Young-diagram inequalities for an SU(3) strip with three sites, one square and two pentagons per cell

For each n ∈ ℤ, the sites aₙ, bₙ and cₙ have three states (colours), P swaps two sites, and

H = Σₙ [−P(aₙ, bₙ) − P(aₙ, aₙ₊₁) + 2 P(bₙ, cₙ) − P(bₙ, cₙ₊₁) − P(cₙ, bₙ₊₁)].

Bound the ground-state energy per cell, e, in exact rationals.

Bounds and percentage ranges are rounded outwards (lower ends down, upper ends up), but values after ≈ are rounded to the nearest. The gap and percentages come from the printed bounds.

Averaged over n, let x = ⟨P(aₙ, bₙ)⟩, y = ⟨P(aₙ, aₙ₊₁)⟩, z = ⟨P(bₙ, cₙ)⟩ and u = ⟨P(bₙ, cₙ₊₁) + P(cₙ, bₙ₊₁)⟩/2, so that e = −x − y + 2z − 2u. A block here is two groups of sites, with one coupling inside each and one between them. The sum P(A) of all swaps in a group equals Σ(column − row) over the boxes of its Young diagram, which has at most three rows and is written by row lengths. The swaps across are P(A; B) = P(A ∪ B) − P(A) − P(B), and α⊗β → γ gives the diagrams of A, B and A ∪ B. A block's lowest level, averaged over its images under the lattice's symmetries, is a linear inequality on the means, and a linear program combines these.

Single bonds give x ≤ 1, y ≤ 1, z ≥ −1 and u ≤ 1, so e ≥ −1 − 1 − 2 − 2 = −6. Such blocks of three, four, five or six gain nothing in x, y, z and u alone.

Bring in the uncoupled p = ⟨P(aₙ, cₙ₊₁) + P(cₙ, aₙ₊₁)⟩/2 and q = ⟨P(aₙ, bₙ₊₁) + P(bₙ, aₙ₊₁)⟩/2, which must cancel in the end:
- −2P(b₁, a₂; a₁) + P(b₁, a₂) is least for [11]⊗[1] → [21], at −2(0 + 1) + (−1) = −3, tied with [2]⊗[1] → [3], so −2x − 2y + q ≥ −3.
- −2P(c₁, a₂; b₂) + P(c₁, a₂) is least for [11]⊗[1] → [21], at −2(0 + 1) + (−1) = −3, tied with [2]⊗[1] → [3], so −2x − 2u + p ≥ −3.
- −2P(b₁, c₁; a₂) + P(b₁, c₁) is least for [11]⊗[1] → [21], at −2(0 + 1) + (−1) = −3, tied with [2]⊗[1] → [3], so z − 2p − 2q ≥ −3.
Then e = (1/4)(−2x − 2y + q) + (1/4)(−2x − 2u + p) − (1/2)y + (15/8)z + (1/8)(z − 2p − 2q) − (3/2)u ≥ −3/4 − 3/4 − 1/2 − 15/8 − 3/8 − 3/2 = −23/4 = −5.75. An optimal point is x = 3/4, y = 1, z = −1, u = 1, p = 1/2, q = 1/2.

Bring in the uncoupled r = ⟨P(aₙ, aₙ₊₂)⟩ and t = ⟨P(cₙ, cₙ₊₂)⟩, which must cancel in the end:
- −3P(a₁, b₂, a₃; a₂) + P(a₁, b₂, a₃) is least for [111]⊗[1] → [211], at −3(−2 + 3) + (−3) = −6, tied with [21]⊗[1] → [31] and [3]⊗[1] → [4], so −3x − 6y + 2q + r ≥ −6.
- −3P(c₁, a₂, c₃; b₂) + P(c₁, a₂, c₃) is least for [111]⊗[1] → [211], at −3(−2 + 3) + (−3) = −6, tied with [21]⊗[1] → [31] and [3]⊗[1] → [4], so −3x − 6u + 2p + t ≥ −6.
- P(a₁, a₃) is ±1, so r ≤ 1.
- P(c₁, c₃) is ±1, so t ≤ 1.
Then e = (1/6)(−3x − 6y + 2q + r) + (1/6)(−3x − 6u + 2p + t) + (11/6)z + (1/6)(z − 2p − 2q) − u − (1/6)r − (1/6)t ≥ −1 − 1 − 11/6 − 1/2 − 1 − 1/6 − 1/6 = −17/3 ≈ −5.6667. An optimal point is x = 7/9, y = 8/9, z = −1, u = 1, p = 2/3, q = 1/3, r = 1, t = 1.

All two-group blocks of up to six among nine consecutive sites (ordered a₁, b₁, c₁, a₂, …), with 18 unknowns, stay at −17/3. The uncoupled p, q, r and t were picked with hindsight, by trying subsets of the means in this program's certificate.

From above, take products of antisymmetrized blocks. A swap is −1 inside one, and between blocks its mean is the chance of equal colours. Periods of 1, 2, 3 and 4 cells were searched.
- Single sites, repeated every two cells: give colour 1 to a₁, b₁, a₂, c₂ and colour 2 to c₁, b₂. Then x = (1 + 0)/2 = 1/2, y = 1, z = 0 and u = 1, so e ≤ −7/2 = −3.5.
- Pairs, repeated every cell: antisymmetrize b₁c₁ in colours {1, 2}; give colour 1 to a₁. Then x = 1/2, y = 1, z = −1 and u = 1/2, so e ≤ −9/2 = −4.5.
- Up to three sites: nothing lower was found.

Numerically, weighted clusters of 9 sites certify e ≥ −4.918 (2 s for the best cluster tried), and a matrix-product state of bond dimension 32 certifies e ≤ −4.877 (3 s). The gap between the rational bounds −17/3 and −9/2 is 1.167, about 28% of the best upper bound's depth below the infinite-temperature energy of −2/3. By the numerical bounds, the rational lower bound's own error is 64 to 68% of that gap.

The matrix-product state has x = 0.667, y = 0.979, z = −0.874, u = 0.742, p = 0.486, q = 0.521, r = 0.984 and t = 0.589 (uncertified). Its excess over −17/3 is the sum of each inequality's slack times its multiplier:

inequality | slack | multiplier | product
−3x − 6y + 2q + r ≥ −6 | 0.151 | 1/6 | 0.025
−3x − 6u + 2p + t ≥ −6 | 1.108 | 1/6 | 0.185
z ≥ −1 | 0.126 | 11/6 | 0.231
z − 2p − 2q ≥ −3 | 0.112 | 1/6 | 0.019
u ≤ 1 | 0.258 | 1 | 0.258
r ≤ 1 | 0.016 | 1/6 | 0.003
t ≤ 1 | 0.411 | 1/6 | 0.069

These products, from the rounded means, add up to 0.790.